The mixture A₅B₂ in a two-dimensional trap, with Coulomb forces

Five bosons A of mass 3 and two bosons B of mass 2 move in ℝ², each with p²/2m + ½mx² (ħ = ω = 1). A pair at distance r has V = 0.1/r for AA, V = 0.3/r for AB and V = 0.9/r for BB. E is the ground-state energy.

Bounds, including those on the pairs' levels, are rounded outwards (lower ones down, upper ones up). The gap and its percentage come from the printed numbers.

The total mass is 15 + 4 = 19. Post's identity makes H − 1 a sum of pair terms ½wp² + ½kr² + V, with k = mm′/19 and w = (m + m′)²/(19mm′). Bazley's projection certifies their levels.
pair | number | k | w | √(wk) | first order | level ≥
AA | 10 | 9/19 | 4/19 | 0.3158 | 0.3158 + 0.2171 | 0.5049
AB | 10 | 6/19 | 25/114 | 0.2632 | 0.2632 + 0.5825 | 0.6750
BB | 1 | 4/19 | 4/19 | 0.2105 | 0.2105 + 1.5952 | 1.0114
So E ≥ 1 + 10 × 0.5049 + 10 × 0.6750 + 1.0114 = 13.8104.

The internal kinetic energy of A₅ and B₂ can be reshared, since any normalized mix of pᵢ − P/N, pⱼ − P′/N′ and two species' relative momentum is conjugate to r, with P and P′ their total momenta. A share s from N bosons of total mass M gives like pairs w = 4s/M, and n unlike pairs √w = Σ√(s(N − 1)²/Mn) + √((M + M′)²/19MM′n). A gives 0.8 (was 15/19) to AA and 0.2 (was 4/19) to AB; B gives 0.77 (was 15/19) to AB and 0.23 (was 4/19) to BB (0.58 s to optimize).
pair | w, rounded down | √(wk) | first order | level ≥
AA | 0.8 × 4/15 ≥ 0.21333 | 0.3179 | 0.3179 + 0.2164 | 0.5066
AB | [√(0.2 × 8/75) + √(0.77 × 1/40) + √(19/600)]² ≥ 0.21414 | 0.2600 | 0.2600 + 0.5860 | 0.6726
BB | 0.23 × 1 ≥ 0.23000 | 0.2200 | 0.2200 + 1.5603 | 1.0193
Now E ≥ 1 + 10 × 0.5066 + 10 × 0.6726 + 1.0193 = 13.8113.

From above take exp(−½Σar²), with a = 0.37 for AA, 0.16 for AB and −0.072 for BB. A pair has ⟨r²⟩ = R and ⟨1/r⟩ = √(π/R), where R is its resistance in a network of conductances a. Modes within A have stiffness 5 × 0.37 + 2 × 0.16 = 2.17 and within B have stiffness 5 × 0.16 − 2 × 0.072 = 0.656. Energies are rounded up.
pair | R | (1/2)a(1/m + 1/m′) | (1/2)kR | ⟨V⟩ | all such pairs
AA | 2/2.17 ≈ 0.9217 | 0.1234 | 0.2183 | 0.1847 | 5.2640
AB | (4/5)/2.17 + (1/2)/0.656 + 1/1.600 ≈ 1.756 | 0.0667 | 0.2773 | 0.4013 | 7.4530
BB | 2/0.656 ≈ 3.049 | −0.0360 | 0.3210 | 0.9136 | 1.1986
With the centre of mass, E ≤ 14.9156.

So 13.8113 ≤ E ≤ 14.9156. The gap 1.1043 is 16% of the trial state's Σ|⟨V⟩| = 6.77, and resharing gained little. Gaussians of the unrounded widths overshoot the reshared levels by totals of 0.1213 for AA, 0.6698 for AB and 0.2530 for BB, leaving 0.0602 for the trial state's extra kinetic energy and rounding.

Scaling every V gives:
V for AB | A's share to AB | Post | reshared | upper
0.06/r | 0.18 | 8.726 | 8.730 | 8.827
1.2/r | 0.23 | 26.038 | 26.039 | 31.431